The lowest energy per electron in the pair-hopping model on the honeycomb lattice with second-neighbour bonds

Spin-½ electrons move on an infinite two-dimensional lattice with sites A and B in each cell. Each cell's bonds, with the far end's cell offset in brackets, are of two types:
  α (first neighbours): A–B, B–A(1,0), B–A(0,1), with t = 1, W = 2
  β (second neighbours): A–A(1,0), B–B(1,0), A–A(0,1), B–B(0,1), A–A(1,−1), B–B(1,−1), with t = −0.5, W = 0.5
Each site has nine bonds.

  H = Σ_bonds [−t T_ij − W P_ij],

with T_ij = Σ_σ (c†_iσ c_jσ + h.c.), n_i = n_i↑ + n_i↓ and P_ij = c†_i↑ c†_i↓ c_j↓ c_j↑ + h.c. What is the least x = x_c for which H + xN ≥ 0 at every electron number N? Then −x_c is the infimum of the energy per electron.

Bounds are rounded outwards (lower ones down, upper ones up), and Lanczos's values of Δ up. Percentages come from the printed bounds.

A lower bound on x_c. A pair of energy Δ shows that x_c ≥ −Δ/2. At wave vector k the one-electron levels solve ε² − (2 cos k₁ + 2 cos k₂ + 2 cos(k₁ − k₂))ε − 1.5 − cos k₁ − cos k₂ + 0.5 cos 2k₁ + cos(k₁ + k₂) − cos(k₁ − k₂) + 0.5 cos 2k₂ + cos(2k₁ − k₂) + cos(k₁ − 2k₂) + 0.5 cos(2k₁ − 2k₂) = 0. Apply c†_A↑ c†_A↓ + c†_B↑ c†_B↓, summed over the cells R with phase exp(ik·R) at k = (0, 0), to the empty lattice. Lanczos's recursion from this state has the diagonal elements −9, 14/3, 1904/501, ≈4.3910, ≈4.2232 and squared couplings 18, 167/9, ≈16.111, ≈14.707. Numbers marked ≈ are rounded from exact fractions, which the later steps use. Two vectors give Δ = −13/6 − √(1681/36 + 18) ≤ −10.2099, and further ones −10.3168, −10.3265 and −10.3273.
A larger basis has every configuration, up to translation, that H reaches in a few steps from a pair within one site. With 128 of them, the lowest Δ is about −10.327 at k = (0, 0), −7.020 at (0, π/2), −3.894 at (0, π), −6.165 at (π/3, −π/3), −3.837 at (2π/3, −2π/3), −5.292 at (2π/3, 2π/3) and −3.948 at (π, π/2). At k = (0, 0) the proved bounds are:
steps | configurations | x_c is at least
1 | 20 | 5.1084
2 | 62 | 5.1614
3 | 128 | 5.1636
Going on to 818 configurations adds nothing at this precision.
One electron at k = (0, π) has energy at most −2.0000, so x_c ≥ 2, which is no better.

An upper bound. Spread the terms of one cell of H + xN over equivalent places in a cluster operator h, or in several (I, II, …). The whole is then a positive sum of symmetric copies of these, so if the empty state is lowest in each, it is an exact ground state. The table has the least x for which this was proved, with each type of term's total shared equally and with the shares optimized. In equal sharing, each of several clusters counts once for every symmetric copy that it has per cell. All sites are equivalent. Sites are named by position, so B10 is site B of cell (1,0).
row | sites | bonds | equal weights | optimized | excess over 5.1636 | seconds
(a) | A00 B00; A00 A01 | 1α; 1β | 14.563 | 8.697 | 68% | <0.1
(b) | A00 B00 A01 | 2α 1β | 6.940 | 6.703 | 30% | <0.1
(c) | A00 B00 A01 A10 | 3α 3β | 5.821 | 5.737 | 11% | <0.1
(d) | A01 B01 A10 B10 A11 | 4α 4β | 6.120 | 5.897 | 14% | 0.1
(e) | A00 B00 A01 B01 A10 | 4α 4β | 6.114 | 5.662 | 9.7% | 0.2
(f) | B00 A01 B01 A10 B10 A11 | 6α 6β | 5.753 | 5.753 | 11% | 0.2
(g) | A01 B01 A02 B10 A11 B11 | 5α 6β | 6.132 | 5.546 | 7.4% | 0.2
(h) | A00 B00 A01 B01 A10 B10 A11 | 7α 8β | 5.776 | 5.523 | 7.0% | 1
(i) | A01 B01 A02 B02 B10 A11 B11 | 6α 8β | 6.143 | 5.475 | 6.0% | 2

Row (a), with sites numbered from 1 as listed, has bonds α 12 in I and β 12 in II. At x = 8.7, take
  h on I = −3 T_12 − 6 P_12 + 9.711(n_1 + n_2)/2.
  h on II = 3 T_12 − 3 P_12 + 7.689(n_1 + n_2)/2.
With 1, 2, … electrons the lowest levels are all positive: about 1.86, 0.003, 11.57, 19.42 on I; 0.84, 0.004, 8.53, 15.38 on II. So x_c ≤ 8.7. The table's 8.697 has a separate certificate, not shown, with less rounded coefficients.

Row (b) has bonds α 12 23, β 13. At x = 6.71, take
  h = −3(T_12 + T_23)/2 + 3 T_13 − 6(P_12 + P_23)/2 − 3 P_13 + 10.152(n_1 + n_3)/2 + 3.268 n_2.
The levels are all positive: about 2.08, 0.01, 5.07, 6.51, 17.96, 26.84. So x_c ≤ 6.71. The table's 6.703 has a separate certificate.

Row (e) has bonds α 12 23 25 34, β 13 15 24 35. At x = 5.67, take
  h = −1.526(T_12 + T_25)/2 − 1.153 T_23 − 0.321 T_34 + 2.042(T_13 + T_35)/2 + 0.732 T_15 + 0.226 T_24 − 0.181(P_12 + P_25)/2 − 4.991 P_23 − 0.828 P_34 − 2.676(P_13 + P_35)/2 − 1.109 P_15 + 0.785 P_24 + 3.554(n_1 + n_5)/2 + 2.732 n_2 + 4.951 n_3 + 0.103 n_4.
The levels are all positive: about 0.06, 0.007, 0.10, 0.15, 1.98, 2.19, 5.58, 7.40, 16.39, 22.68. So x_c ≤ 5.67. The table's 5.662 has a separate certificate.

Row (g) has bonds α 12 23 25 45 56, β 13 15 24 26 35 46. At x = 5.55, take
  h = −1.928(T_12 + T_23 + T_45 + T_56)/4 − 1.072 T_25 + 0.702(T_13 + T_46)/2 + 2.298(T_15 + T_24 + T_26 + T_35)/4 − 2.741(P_12 + P_23 + P_45 + P_56)/4 − 3.259 P_25 + 1.157(P_13 + P_46)/2 − 4.157(P_15 + P_24 + P_26 + P_35)/4 + 3.294(n_1 + n_3 + n_4 + n_6)/4 + 7.806(n_2 + n_5)/2.
The levels are all positive: about 0.47, 0.003, 0.67, 0.81, 1.67, 2.06, 3.17, 4.00, 7.79, 8.95, 16.71, 22.20. So x_c ≤ 5.55. The table's 5.546 has a separate certificate.

Row (i) is best, and equal weights reach only 5.753. Result: 5.1636 ≤ x_c ≤ 5.475. So no larger complex can lie more than 0.3114 per electron below the best of the trial states. The upper bound comes from row (i), by a separate certificate that is not shown.